Three protons and three neutrons in the 0h11/2 shell with a Gaussian force: bounds on the lowest I = 8, T = 0 level

Three protons and three neutrons occupy one j = 11/2 orbit, a finite basis of 24 states. In MeV,
H = −2 n₀ − 0.81 n₁ − 0.78 n₂ − 0.83 n₃ − 0.27 n₄ − 0.7 n₅ − 0.06 n₆ − 0.75 n₇ + 0.1 n₈ − 1.06 n₉ + 0.24 n₁₀ − 3.06 n₁₁,
where n_J counts the pairs of angular momentum J = 0, …, 11 (isospin 1 for even J, 0 for odd). The pair energies come, scaled and rounded, from an attraction ∝ exp(−r²/μ²) in even partial waves, and a repulsion half as strong in odd ones, with μ = 1 in units of the oscillator length. Bound E, the lowest of the 51 levels with total spin I = 8 and isospin T = 0.

Bounds are rounded outwards (lower ones down, upper ones up), and the certificate's collected terms down. Gaps and percentages come from the printed numbers.

⟨H⟩ depends only on the mean n_J ≥ 0, so minimizing it under any conditions that every state obeys bounds E from below. There are 6·5/2 = 15 pairs, so E ≥ 15·(−3.06) = −45.9. Written as a sum over pairs, T² fixes Y = n₀ + n₂ + n₄ + n₆ + n₈ + n₁₀ at T(T + 1)/2 + 3·6·4/8 = 9. Likewise I² fixes X = 2 n₁ + 6 n₂ + 12 n₃ + 20 n₄ + 30 n₅ + 42 n₆ + 56 n₇ + 72 n₈ + 90 n₉ + 110 n₁₀ + 132 n₁₁ at I(I + 1) + 6·4·j(j + 1) = 72 + 858 = 930. These sum rules give −33.55, at n₀ = 426/55, n₁₀ = 69/55 and n₁₁ = 6.

The square of the rank-k multipole operator (k = 2, …, 11) can't be negative. Recoupled into pairs, it is G_k = 6 + 2 Σ R_k(J) n_J ≥ 0, with R_k(J) = −12(−1)^J{11/2 11/2 J; 11/2 11/2 k} (a 6j symbol). The isovector one (k ≥ 1) is G′_k = 18 + 2 (Σ_(J even) − 3 Σ_(J odd)) R_k(J) n_J ≥ 0. The SO(5) quasi-spin Casimir gives n₀ = [(6 − v)(24 − v)/4 + t(t + 1)]/12 at seniority v and reduced isospin t. State counting allows (v, t) = (4, 1) and (6, 0), with n₀ = 1 and 0, so n₀ ≤ 1.

Of these 22 inequalities the minimum violates nine. Each step imposes the violated one that raises the bound most. Only the closest runners-up are named, and bounds come from the unrounded minima.
1. G₁₁ = 6 − (1352078 n₀ − 1144066 n₁ + 817190 n₂ − 490314 n₃ + 245157 n₄ − 100947 n₅ + 33649 n₆ − 8855 n₇ + 1771 n₈ − 253 n₉ + 23 n₁₀ − n₁₁)/676039 is −9.49 there. Imposing G₁₁ ≥ 0 gives E ≥ −24.02, at n₀ ≈ 3.475, n₁ ≈ 0.7235, n₆ ≈ 5.525 and n₁₁ ≈ 5.276. In its place, G′₁ (which was −27) would give −24.60, n₀ ≤ 1 would give −25.72 and G′₃ (which was −12) would give −28.21.
2. G′₁ = 18 − (286 n₀ − 834 n₁ + 262 n₂ − 714 n₃ + 206 n₄ − 498 n₅ + 118 n₆ − 186 n₇ − 2 n₈ + 222 n₉ − 154 n₁₀ + 726 n₁₁)/143 is −16.1 there. Imposing G′₁ ≥ 0 gives E ≥ −22.70, at n₀ ≈ 4.50, n₁ ≈ 1.83, n₆ ≈ 1.75, n₁₀ ≈ 2.75 and n₁₁ ≈ 4.17. In its place, n₀ ≤ 1 would give −23.16, G₉ (which was −4.9) would give −23.76 and G₅ (which was −4.8) would give −23.89.
3. Imposing n₀ ≤ 1 gives E ≥ −19.28, at n₀ = 1, n₁ ≈ 1.83, n₂ ≈ 4.85, n₁₀ ≈ 3.15 and n₁₁ ≈ 4.17. In its place, G₃ (which was −3.8) would give −21.50.
4. G₃ = 6 − (6006 n₀ + 4998 n₁ + 3198 n₂ + 1006 n₃ − 1058 n₄ − 2450 n₅ − 2730 n₆ − 1722 n₇ + 294 n₈ + 2358 n₉ + 2574 n₁₀ − 2178 n₁₁)/3003 is −3.9 there. Imposing G₃ ≥ 0 gives E ≥ −18.66, at n₀ = 1, n₂ ≈ 4.29, n₃ ≈ 1.98, n₆ ≈ 0.848, n₁₀ ≈ 2.86 and n₁₁ ≈ 4.02.
Now all 22 hold, and G₁₁ is no longer tight. For a certificate, subtract the conditions with rounded multipliers, collect terms, and give all 15 pairs the lowest coefficient:
H ≥ H − 0.2655 G′₁ − 0.9831 (1 − n₀) − 0.1929 G₃ − 2.015 (Y − 9) − 0.001995 (X − 930)
≥ 13.0708 − 2.1151 n₀ − 2.0414 n₁ − 2.1152 n₂ − 2.1150 n₃ − 2.0104 n₄ − 1.8419 n₅ − 2.1151 n₆ − 1.3177 n₇ − 2.0435 n₈ − 0.6760 n₉ − 2.1151 n₁₀ − 2.1154 n₁₁
≥ 13.0708 − 15·2.1154 ≥ −18.67. The unrounded certificate, which isn't printed, proves the stronger −18.66.
Leaving out one group at a time, the linear program falls to −23.16 without the G′_k, to −20.26 without seniority and to −19.28 without the odd-rank G_k, and can spare the even-rank G_k.

Trial states in this sector bound E from above. One of greatest G₂, with n_J ≈ 0.55, 0.49, 2.13, 0.72, 1.72, 0.49, 1.13, 0.87, 1.38, 0.44, 2.10, 2.97, gives E ≤ −14.21. The best I = 8, T = 0 vector in 1,492 determinants (0.3 s), with n_J ≈ 0.59, 0.45, 1.90, 0.70, 1.89, 0.53, 1.23, 0.65, 1.80, 0.54, 1.59, 3.14, gives E ≤ −14.66. The best vector's excess of 4.01 MeV over −18.67 comes from the certificate's terms (multiplier times value in the unrounded state), led by 0.1929·4.72 for G₃ (23%), 0.2655·3.35 for G′₁ (22%), 1.4394·0.536 for n₉ (19%), 0.7977·0.645 for n₇ (13%) and 0.9831·0.408 for (1 − n₀) (10%).

For O of the form a†a†a† (T1) or a†a†a (T2), the three-body terms of O†O + OO† ≥ 0 cancel, which leaves 61 matrix conditions on the n_J, of size ≤ 12. Step 4 violates 17, above all T2 at rank 11/2 and isospin 1/2. That one implies −56 n₀ + 287 n₁ − 29 n₂ + 67 n₃ + 2 n₄ + 42 n₅ + 13 n₆ + 25 n₇ + 17 n₈ + 5 n₉ + 20 n₁₀ − 29 n₁₁ ≥ 0, where step 4 has −96, and this cut alone gives −18.63. With all 61, a minimum (uncertified) has n_J ≈ 1.00, 0.54, 3.12, 1.05, 1.26, 0.37, 0.63, 0.17, 0.00, 0.33, 2.99, 3.53.
conditions | E ≥ | gap | time
sum rules | −33.55 | 358% | <1 ms
linear program | −18.66 | 76% | 4 ms
+ T1 | −18.66 | 76% | 40 ms
+ T2 | −16.97 | 44% | 0.1 s
Gaps to the upper bound are shares of the 5.28 MeV of binding below −9.38, the mean energy of all T = 0 states. So −16.97 ≤ E ≤ −14.66 MeV, with the lower bound from the T2 row, whose own certificate isn't printed.

Nearby spins have these numbers of levels, two lower bounds and upper bound.
I | levels | linear program | + T1, T2 | E ≤
4 | 37 | −18.76 | −17.13 | −13.54
5 | 53 | −19.55 | −17.90 | −14.57
6 | 49 | −18.72 | −17.07 | −13.88
7 | 61 | −19.50 | −17.80 | −14.75
8 | 51 | −18.66 | −16.97 | −14.66
9 | 62 | −19.44 | −17.66 | −15.98
10 | 50 | −18.59 | −16.82 | −15.85
11 | 54 | −19.36 | −17.49 | −15.75
The lowest T = 0 level lies at or below −15.98. Run on all 27 possible spins, listed or not, the linear program leaves I ≤ 24 for it, the least bound among the rest being −15.94 at I = 25. Adding T1 and T2 leaves 1 ≤ I ≤ 17, the least bound among the rest being −15.94 at I = 25, where only the linear program was run.